Which operators carry a lower bound: H₄⁻ as a straight chain with spacing 1.00 Å

H₄⁻, as a straight chain with spacing 1.00 Å. We keep all 5 electrons, in 4 localized ROHF/cc-pVDZ orbitals of the doublet. Filled in the mean field: 1 = σ(H1–H2), 2 = σ(H3–H4). Half filled: 3 = s(H1) − s(H2) − s(H3) + s(H4). Empty: 4 = σ*(H2–H3).

Let a_p and b_p remove an up and a down electron from orbital p, and E_pq = a_p†a_q + b_p†b_q. Then H = Σ h_pq E_pq + ½ Σ (pq|rs) (E_pq E_rs − δ_qr E_ps) is defined by these rounded integrals, with h_pq = h_qp and (pq|rs) = (qp|rs) = (rs|pq). Any others are set to zero. That can drop small repulsion integrals, apart from their mean field, which we add to h. With that and the rounding, this H is only a model of the active space. Energies are in millihartree.
h11 = −1650, h22 = −1650, h33 = −1183, h44 = −976, h12 = −161, h13 = 133, h14 = −111, h23 = 133, h24 = 111
(11|11) = 540, (11|22) = 279, (11|33) = 352, (11|44) = 457, (22|22) = 540, (22|33) = 352, (22|44) = 457, (33|33) = 331, (33|44) = 388, (44|44) = 571
(12|12) = 20, (13|13) = 80, (14|14) = 81, (23|23) = 80, (24|24) = 81, (34|34) = 91
(11|12) = 21, (11|13) = 22, (11|14) = 58, (11|23) = −82, (11|34) = −101, (22|12) = 21, (22|13) = −82, (22|23) = 22, (22|24) = −58, (22|34) = 101, (33|12) = 13, (33|13) = −18, (33|14) = 9, (33|23) = −18, (33|24) = −9, (44|12) = 47, (44|13) = −67, (44|14) = 64, (44|23) = −67, (44|24) = −64
(12|13) = −28, (12|14) = 24, (12|23) = −28, (12|24) = −24, (13|14) = −48, (13|23) = −3, (13|24) = 19, (13|34) = −41, (14|23) = −19, (14|24) = 8, (14|34) = −28, (23|24) = 48, (23|34) = 41, (24|34) = −28

E₀ is the lowest energy of this finite-basis H for N↑ = 3 up and N↓ = 2 down electrons. Write u_p = a_p†a_p and d_p = b_p†b_p for the occupations. ⟨H⟩ is linear in the moments, the expectation values of normal-ordered products, which make up the reduced density matrices (RDMs). As H is real, we can take the state to be real, so that a product and its adjoint have the same moment. Minimizing ⟨H⟩ over all values of the moments that meet a chosen set of necessary conditions is a semidefinite program, and gives a lower bound (the variational 2-RDM method, or bootstrap).

The N-representability conditions that we impose are:
- Sum rules: ⟨(N↑ − 3)X⟩ = ⟨(N↓ − 2)X⟩ = 0, where X is 1, a_p†a_q or b_p†b_q.
- Box bounds: a product of occupations has a moment between 0 and 1, and any other moment is within ±0.5.
- ⟨A†A⟩ ≥ 0 for each single operator A that is a product of one or two creators or annihilators.
- The square O†O has ⟨O†O⟩ ≥ 0 for every real combination O of the operators in a chosen basis, so that their moment matrix ⟨A†B⟩ is positive semidefinite. It has a block for each way of changing N↑ and N↓: a†a (with b†b and 1), a†b, b†a, aa, ba, bb, a†a†, a†b†, b†b†, a, b, a† and b†. Complete blocks give the P (pair), Q (hole pair) and G (particle–hole) conditions.

This H is small enough to diagonalize, so we do that first. To make a trial state, we take the main kets of the exact lowest state, and optimize and round their amplitudes. This trial state, which we don't normalize, gives an upper bound. In its kets, pq creates the singlet pair a_p†b_q† + a_q†b_p†, pp creates a_p†b_p†, and a lone p creates a_p†.
ψ = 1000|11 22 3⟩ − 44|11 44 3⟩ − 44|22 44 3⟩ + 41|11 34 2⟩ − 41|22 34 1⟩ + 35|11 33 4⟩ − 35|22 33 4⟩ + 19|11 24 3⟩ − 19|14 22 3⟩ + 18|11 33 2⟩ + 18|22 33 1⟩ − 15|11 44 2⟩ − 15|22 44 1⟩ − 13|14 33 2⟩ + 13|24 33 1⟩
Its energy is U ≈ −4396.796, and its correlation energy, counted from its first ket, is 17.8. The orbitals hold 1.99, 1.99, 1.00 and 0.02 electrons. By the gap we mean U minus the lower bound, and by a gain or loss a rise or fall of the lower bound. We also use E₀ to judge our progress and decide when to stop.

We start with all 137 operators in the basis. The bound is then −4396.837, and the gap is 0.041. Adding the T1 and T2 conditions as well, ⟨O†O + OO†⟩ ≥ 0 for every cubic O, would leave 0.029. The question is which of our operators the bound needs, if we let the gap grow to a limit of about 1.3. Choices are made before rounding, and ties or very near ties are broken arbitrarily. Gains, losses and computed bounds follow from the rounded gaps, so a very small gain or loss shows as zero. Moments, matrix entries, weights and other diagnostics are each rounded from unrounded values, so they can disagree in the last digits, or show as zero when small. Numbers are computed in floating point unless they are called proved. Proved bounds are rounded outwards, and the windows between them come from the printed numbers, as do percentages. By the minimizer we mean the optimal moments, taken near their analytic centre if they aren't unique.

Leaving aside the smallest blocks:
block | operators | gap without it | gap with no other block
a†a | 33 | 5.56 | 5.39
a†b | 16 | 0.609 | 726
b†a | 16 | 0.041 | 1625
aa | 6 | 0.041 | 4337
ba | 16 | 0.041 | 1124
bb | 6 | 0.041 | 4261
a†a† | 6 | 0.042 | 4323
a†b† | 16 | 1.878 | 632
b†b† | 6 | 0.041 | 4261

The dual solution is a certificate: it writes ⟨H⟩ as the bound plus nonnegative terms, such as weighted squares. A term's slack is its value in ψ, so the slacks add up to the gap and show where the bound, or ψ, falls short. In a tight certificate, an operator's square can therefore have a large weight only if the operator nearly annihilates ψ. A certificate's split into squares isn't unique, so squares that we quote in different places can come from different splits.

These are some of the certificate's main squares:
weight | operator | slack
730 | a2†b2† − 0.27 a3†b1† + 0.24 a1†b1† + 0.22 a2†b1† + … | 0.001
689 | a1†b1† − 0.31 a3†b2† + 0.22 a1†b2† + 0.16 a3†b1† + … | 0.001
376 | a1†b4 + 0.26 a1†b1 − 0.26 a1†b3 − 0.15 a4†b4 + … | 0.003
373 | a2†b4 + 0.27 a2†b3 − 0.26 a2†b2 − 0.15 a3†b2 + … | 0.003
338 | b2†b4 − 0.35 a3†a4 + 0.26 b1†b3 − 0.23 a1†a4 + … | 0.010
334 | b1†b4 − 0.31 a3†a4 − 0.26 b2†b3 + 0.55 + … | 0.010
302 | u2 + 0.52 b3†b4 + 0.5 u3 − 1.5 + … | 0.003
166 | a4†b4 − 0.86 a3†b3 − 0.24 a1†b2 − 0.24 a2†b1 + … | 0.0002
120 | u3 + 0.97 d3 + 0.55 a1†a3 − 1.99 + … | 0.0002
Since a2†b2† puts an electron into the nearly full σ(H3–H4), it nearly annihilates ψ, and its square averages to only 0.0031 there.
Since a1†b1† puts an electron into the nearly full σ(H1–H2), it nearly annihilates ψ, and its square averages to only 0.0031 there.
To see why u2 and the constant go together, note that u2|11 22 3⟩ = |11 22 3⟩. So this ket of ψ is annihilated by u2 − 1. Its square averages to 0.004 in ψ, against 1.0 for u2 alone.

We first remove the whole of blocks b†a, aa, ba, a†a†, b†b†, a, b, a† and b†, which leaves a gap of 0.042. We then try removing each operator in turn, and drop u1, d4, a1†b1 and a3†b1, which add little. That leaves a gap of 0.044. From here we remove one operator at a time. Removing an operator is like adding an infinite ε to its diagonal entry in the moment matrix. As ε grows, the bound falls at the rate Z, the operator's diagonal entry in the certificate's Gram matrix. But Z shrinks as other operators take over, at first over the range r = −Z/(dZ/dε). So Zr is a rough guide to the loss. It is usually too low, and far too low if the others can't take over fully. One extra solve gives Z and r for every operator, from the interior-point solver's Hessian on the central path at a barrier weight of gap/200. The first time, we try every removal by solving again. After that we try the four with the least Zr, five at random, and those that lost least when last tried. We take the one that loses least, and the tables show it with a random sample of the others that we tried.

Next we remove a2†b4†, which leaves a gap of 0.046.

With 66 operators left, the gap is 0.046. We try 16 removals, and show 8.
operator | Z | r | Zr | loss
a1†a2 | 13 | 0.00013 | 0.002 | 0.004
a1†a4 | 243 | 0.000036 | 0.009 | 0.066
b3†b2 | 1.2 | 0.040 | 0.048 | 0.315
b4†b3 | 13 | 0.00025 | 0.003 | 0.007
a1†b3 | 113 | 0.000035 | 0.004 | 0.017
b2b1 | 0.033 | 0.23 | 0.008 | 0.017
b4b3 | 8.6 | 0.000080 | 0.001 | 0.005
a4†b4† | 3.5 | 0.051 | 0.18 | 0.818
We remove a1†a2, which moves an electron from σ(H3–H4) to σ(H1–H2).

Next we remove b2†b1, which leaves a gap of 0.056.

With 64 operators left, the gap is 0.056. We try 19 removals, and show 7.
operator | Z | r | Zr | loss
1 | 595 | 0.000016 | 0.010 | 0.025
a2†a1 | 27 | 0.00062 | 0.017 | 0.013
a2†a4 | 248 | 0.000033 | 0.008 | 0.454
b3†b4 | 61 | 0.00061 | 0.037 | 0.049
b4b3 | 8.1 | 0.00014 | 0.001 | 0.007
a1†b4† | 262 | 0.000082 | 0.021 | 0.877
a2†b1† | 62 | 0.000037 | 0.002 | 21.68
We remove b4b3.

With 63 operators left, the gap is 0.063. We try 12 removals, and show 7.
operator | Z | r | Zr | loss
a2†a1 | 27 | 0.00060 | 0.016 | 0.013
u4 | 59 | 0.00017 | 0.010 | 0.022
d3 | 58 | 0.00032 | 0.019 | 0.020
a2†b1 | 62 | 0.00014 | 0.009 | 0.045
a2†b3 | 50 | 0.000039 | 0.002 | 0.034
a3†b3 | 57 | 0.000038 | 0.002 | 0.022
a4†b3 | 27 | 0.00010 | 0.003 | 0.037
We remove a2†a1, which moves an electron from σ(H1–H2) to σ(H3–H4). That makes u2 matter more: its loss rises from 0.059 to 0.154.

With 62 operators left, the gap is 0.076. We try 18 removals, and show 9.
operator | Z | r | Zr | loss
a2†a3 | 3.9 | 0.0010 | 0.004 | 1.316
a2†a4 | 232 | 0.000064 | 0.015 | 0.965
a4†a1 | 0.28 | 0.13 | 0.036 | 0.131
d1 | 22 | 0.00073 | 0.016 | 0.029
b1†b2 | 8.6 | 0.0011 | 0.009 | 0.018
d2 | 47 | 0.0010 | 0.047 | 0.080
d3 | 6.0 | 0.00082 | 0.005 | 0.009
b4†b3 | 10 | 0.0017 | 0.017 | 0.030
b2b1 | 0.017 | 0.54 | 0.009 | 0.018
We remove d3. That makes the constant matter more: its loss rises from 0.069 to 0.159.

With 61 operators left, the gap is 0.085. We try 19 removals, and show 7.
operator | Z | r | Zr | loss
b1†b2 | 5.3 | 0.0014 | 0.007 | 0.014
b1†b3 | 43 | 0.00078 | 0.034 | 0.094
b4†b2 | 0.54 | 0.034 | 0.018 | 0.053
b4†b3 | 11 | 0.0017 | 0.019 | 0.033
a2†b3 | 55 | 0.000032 | 0.002 | 0.031
a4†b4 | 423 | 0.0016 | 0.68 | 0.398
b2b1 | 0.017 | 0.54 | 0.009 | 0.017
We remove b1†b2, which moves an electron from σ(H3–H4) to σ(H1–H2). That makes the constant matter more: its loss rises from 0.159 to 0.286.

With 60 operators left, the gap is 0.099. We try 16 removals, and show 6.
operator | Z | r | Zr | loss
a1†a4 | 370 | 0.00013 | 0.048 | 1.656
a2†a3 | 3.7 | 0.0020 | 0.007 | 1.440
u3 | 105 | 0.00092 | 0.10 | 0.178
a2†b2 | 299 | 0.00011 | 0.033 | 24.13
a2†b3 | 40 | 0.000038 | 0.002 | 0.023
b2b1 | 0.018 | 0.55 | 0.010 | 0.018
We remove b2b1, which takes a pair from σ(H1–H2) and σ(H3–H4).

Next we remove a2†b3, which leaves a gap of 0.142.

With 58 operators left, the gap is 0.142. We try 22 removals, and show 9.
operator | Z | r | Zr | loss
a3†a2 | 23 | 0.0023 | 0.053 | 0.104
d2 | 30 | 0.0018 | 0.054 | 0.100
b2†b3 | 69 | 0.0018 | 0.12 | 0.475
b4†b3 | 11 | 0.0033 | 0.036 | 0.081
a1†b3 | 145 | 0.00025 | 0.036 | 0.081
a3†b2 | 109 | 0.00038 | 0.041 | 0.098
a3†b3 | 71 | 0.00021 | 0.015 | 0.057
a2†b3† | 76 | 0.00044 | 0.033 | 0.135
a3†b4† | 107 | 0.00078 | 0.083 | 0.185
We remove a3†b3.
The new minimizer has ⟨a2†b3†b4a3⟩ = −0.0011 (−0.0018 in ψ; coefficient 82 in ⟨H⟩, counting every term with this moment). For A = a2†b4, B = a3†b3, C = a4†b2 and D = a4†b1,
⟨A†A⟩ = ⟨d4⟩ − ⟨u2d4⟩ = 0.00193
⟨A†B⟩ = −⟨a2†b3†b4a3⟩ = 0.00106, ⟨B†B⟩ = ⟨d3⟩ − ⟨u3d3⟩ = 0.00315
⟨A†C⟩ = −⟨a2†b2†b4a4⟩ = 0.0435, ⟨B†C⟩ = −⟨a3†b2†b3a4⟩ = 0.0384, ⟨C†C⟩ = ⟨d2⟩ − ⟨u4d2⟩ = 0.99
⟨A†D⟩ = −⟨a2†b1†b4a4⟩ = 0.002, ⟨B†D⟩ = −⟨a3†b1†b3a4⟩ = −0.039, ⟨C†D⟩ = ⟨b1†b2⟩ − ⟨u4b1†b2⟩ = 0.00, ⟨D†D⟩ = ⟨d1⟩ − ⟨u4d1⟩ = 0.99
So O = A + 0.9B − 0.08C + 0.03D has ⟨O†O⟩ = −0.00086, against 0.000053 in ψ.

With 57 operators left, the gap is 0.199. We try 10 removals, and show 8.
operator | Z | r | Zr | loss
a1†a4 | 484 | 0.00040 | 0.19 | 1.912
u3 | 82 | 0.0010 | 0.082 | 0.171
b1†b4 | 119 | 0.0018 | 0.21 | 0.656
b4†b2 | 1.1 | 0.18 | 0.20 | 0.242
b4†b3 | 12 | 0.0029 | 0.035 | 0.075
a1†b3 | 96 | 0.00023 | 0.022 | 0.053
a4†b3 | 30 | 0.00047 | 0.014 | 0.063
a1†b4† | 107 | 0.00018 | 0.019 | 24.08
We remove a1†b3.
The new minimizer has ⟨a1†b4†b3a2⟩ = 0 (0.0006 in ψ; coefficient 0 in ⟨H⟩). For A = a2†b4, B = a1†b3, C = a4†b2 and D = a4†b1,
⟨A†A⟩ = ⟨d4⟩ − ⟨u2d4⟩ = 0.00192
⟨A†B⟩ = −⟨a1†b4†b3a2⟩ = 0.00001, ⟨B†B⟩ = ⟨d3⟩ − ⟨u1d3⟩ = 0.0016
⟨A†C⟩ = −⟨a2†b2†b4a4⟩ = 0.0433, ⟨B†C⟩ = −⟨a1†b2†b3a4⟩ = −0.0135, ⟨C†C⟩ = ⟨d2⟩ − ⟨u4d2⟩ = 0.99
⟨A†D⟩ = −⟨a2†b1†b4a4⟩ = 0.003, ⟨B†D⟩ = −⟨a1†b1†b3a4⟩ = −0.035, ⟨C†D⟩ = ⟨b1†b2⟩ − ⟨u4b1†b2⟩ = 0.00, ⟨D†D⟩ = ⟨d1⟩ − ⟨u4d1⟩ = 0.99
So O = A − 0.9B − 0.06C − 0.04D has ⟨O†O⟩ = −0.0011, against 0.00009 in ψ.

Next we remove a4†b3, which leaves a gap of 0.308.

With 55 operators left, the gap is 0.308. We try 11 removals, and show 5.
operator | Z | r | Zr | loss
a3†a1 | 12 | 0.0029 | 0.035 | 0.062
b1†b3 | 51 | 0.0037 | 0.19 | 0.538
b4†b1 | 1.6 | 0.55 | 0.88 | 1.101
a1†b4 | 497 | 0.0041 | 2.0 | 50.9
a3†b2 | 76 | 0.00037 | 0.028 | 0.098
We remove a3†a1.

With 54 operators left, the gap is 0.370. We try 13 removals, and show 5.
operator | Z | r | Zr | loss
a1†a3 | 6.2 | 0.0020 | 0.012 | 19.02
a2†a3 | 13 | 0.0040 | 0.052 | 1.916
d1 | 27 | 0.0023 | 0.062 | 0.080
a1†b3† | 83 | 0.0010 | 0.083 | 56.4
a2†b1† | 117 | 0.00078 | 0.091 | 101.7
We remove d1, which counts the down electrons in σ(H1–H2).

With 53 operators left, the gap is 0.450. We try 14 removals, and show 8.
operator | Z | r | Zr | loss
1 | 254 | 0.00057 | 0.14 | 0.247
a4†a1 | 0.23 | 0.39 | 0.090 | 0.175
a4†a3 | 0.61 | 0.42 | 0.26 | 0.446
d2 | 5.3 | 0.0027 | 0.014 | 0.023
b2†b3 | 47 | 0.0061 | 0.29 | 2.316
b3†b2 | 2.3 | 0.48 | 1.1 | 1.873
a3†b2 | 57 | 0.00041 | 0.023 | 0.087
a2†b3† | 38 | 0.0021 | 0.080 | 56.4
We remove d2, which counts the down electrons in σ(H3–H4). That makes the constant matter more: its loss rises from 0.247 to 0.351.

Next we remove a3†b2, which leaves a gap of 0.561.

With 51 operators left, the gap is 0.561. We try 12 removals, and show 7.
operator | Z | r | Zr | loss
a1†a3 | 3.5 | 0.0028 | 0.010 | 19.01
u3 | 30 | 0.0019 | 0.057 | 0.117
a4†a1 | 0.26 | 0.38 | 0.10 | 0.191
b2†b3 | 34 | 0.0076 | 0.26 | 2.45
b3†b2 | 2.4 | 0.69 | 1.7 | 2.329
b3b1 | 30 | 0.0046 | 0.14 | 0.241
a1†b4† | 28 | 0.0014 | 0.039 | 24.17
We remove u3.

With 50 operators left, the gap is 0.678. We try 11 removals, and show 6.
operator | Z | r | Zr | loss
a3†a2 | 8.5 | 0.0064 | 0.054 | 3.74
a4†a1 | 0.27 | 0.40 | 0.11 | 0.199
u4 | 2.6 | 0.0086 | 0.022 | 0.045
a2†b2 | 299 | 0.00049 | 0.15 | 24.23
a3†b3† | 142 | 0.0016 | 0.23 | 10.63
a4†b2† | 239 | 0.012 | 2.9 | 61.6
We remove u4, which counts the up electrons in σ*(H2–H3). That makes a1†b1† matter more: its loss rises from 88.7 to 147.2.

Next we remove a4†a2, which leaves a gap of 0.907.

With 48 operators left, the gap is 0.907. We try 13 removals, and show 8.
operator | Z | r | Zr | loss
a2†a3 | 12 | 0.0063 | 0.076 | 1.997
a3†a4 | 362 | 0.0054 | 2.0 | 35.5
a4†a1 | 0.29 | 0.44 | 0.13 | 0.220
b3b1 | 28 | 0.0061 | 0.17 | 0.254
b4b1 | 42 | 0.0019 | 0.080 | 0.199
b4b2 | 47 | 0.0042 | 0.20 | 0.289
a1†b4† | 108 | 0.0036 | 0.39 | 123.6
a4†b3† | 3.9 | 0.73 | 2.8 | 4.73
We remove b4b1, which takes a pair from σ(H1–H2) and σ*(H2–H3).
The new minimizer has ⟨d1d4⟩ = 0 (0.0026 in ψ), ⟨d1b3†b4⟩ = 0.0025 (0.0013 in ψ; coefficient −106 in ⟨H⟩) and ⟨d1d3⟩ = 0.0028. For O = b4b1 − 0.6 b3b1,
⟨O†O⟩ = ⟨d1d4⟩ + 0.36⟨d1d3⟩ − 1.2⟨d1b3†b4⟩ = 0.0000 + 0.0010 − 0.0030 = −0.0020, against 0.0023 in ψ.

With 47 operators left, the gap is 1.106. We try 10 removals, and show 6.
operator | Z | r | Zr | loss
1 | 49 | 0.018 | 0.88 | 13.39
a1†a3 | 4.5 | 0.0027 | 0.012 | 19.00
a2†a3 | 11 | 0.0064 | 0.070 | 2.06
b1†b3 | 33 | 0.0048 | 0.16 | 19.25
b2†b4 | 100 | 0.0078 | 0.78 | 24.73
b3b1 | 18 | 0.0039 | 0.070 | 0.116
We remove b3b1.
The new minimizer has ⟨d3b1†b2⟩ = 0.0015 (0.0004 in ψ; coefficient 32 in ⟨H⟩), ⟨d2d3⟩ = 0.0017 (0.0034 in ψ), ⟨d1d3⟩ = 0.0022 (0.0034 in ψ), ⟨d2d4⟩ = 0.0018, ⟨d2b3†b4⟩ = −0.0017 and ⟨b1†b3†b4b2⟩ = 0.0019. For O = b4b2 − 0.9 b3b1 + 0.9 b3b2,
⟨O†O⟩ = ⟨d2d4⟩ + 0.81⟨d1d3⟩ + 0.81⟨d2d3⟩ − 1.8⟨b1†b3†b4b2⟩ + 1.8⟨d2b3†b4⟩ − 1.62⟨d3b1†b2⟩ = 0.0018 + 0.0018 + 0.0014 − 0.0034 − 0.0031 − 0.0024 = −0.0039, against 0.0022 in ψ.

Every removal that we try now would take the gap past our limit, so we stop. A check of all the removals shows that the cheapest, of b3b2, would raise it to 1.359. We end with these 46 operators, for which the bound is −4398.018 and the gap is 1.222:
Block a†a: all but u1, a1†a2, a2†a1, a3†a1, u3, a4†a2, u4, d1, b1†b2, b2†b1, d2, d3 and d4
Block a†b: all but a1†b1, a1†b3, a2†b3, a3†b1, a3†b2, a3†b3 and a4†b3
Block bb: b3b2, b4b2
Block a†b†: all but a2†b4†

Losses don't add. Two operators that can stand in for each other lose more together than the sum, and two that need each other lose less. We try a random 40 of the 823 pairs that share an orbital or a block. These are the three that lose most relative to the sum, the two that lose least, and three more at random:
A | B | without A | without B | without both
a1†a3 | a2†b3† | 19.01 | 56.7 | 75.7
a2†a3 | a2†b2† | 2.13 | 71.8 | 121.1
a2†a4 | a3†a4 | 65.4 | 35.2 | 86.6
a2†a4 | a2†b2 | 65.4 | 24.18 | 171.1
a3†a4 | b2†b3 | 35.2 | 22.99 | 57.5
a2†b4 | a4†b4 | 7.47 | 10.52 | 12.13
a2†b2† | a3†b3† | 71.8 | 44.8 | 156.9
a2†b3† | a3†b1† | 56.7 | 131.0 | 250.6

The sum-of-squares certificate for the conditions that we chose, rounded to rational numbers and verified in exact arithmetic, proves E₀ ≥ −4398.019. These are some of its main squares:
weight | operator | slack
698 | a2†b2† + 0.18 a2†b1† + 0.14 a1†b2† + 0.11 a3†b3† + … | 0.01
602 | a1†a4 − 0.2 b2†b4 + 0.18 b1†b4 − 0.06 a3†a2 + … | 0.14
509 | a2†a4 − 0.21 b1†b4 + 0.17 b1†b3 + 0.09 b2†b4 + … | 0.07
481 | a1†b1† + 0.18 a1†b3† + 0.16 a3†b1† + 0.15 a3†b3† + … | 0.01
467 | a1†b4 − 0.11 a2†b4 − 0.1 a4†b4 + 0.06 a2†b2 + … | 0.02
451 | a3†a4 − 0.27 b1†b4 − 0.27 b2†b4 + 0.2 b2†b3 + … | 0.15

With the trial state, we have proved −4398.019 ≤ E₀ ≤ −4396.796, a window of 1.223, or 6.9% of ψ's correlation energy. Our earlier diagonalization gave E₀ ≈ −4396.825, so the lower bound is off by 1.194 and the upper by 0.029.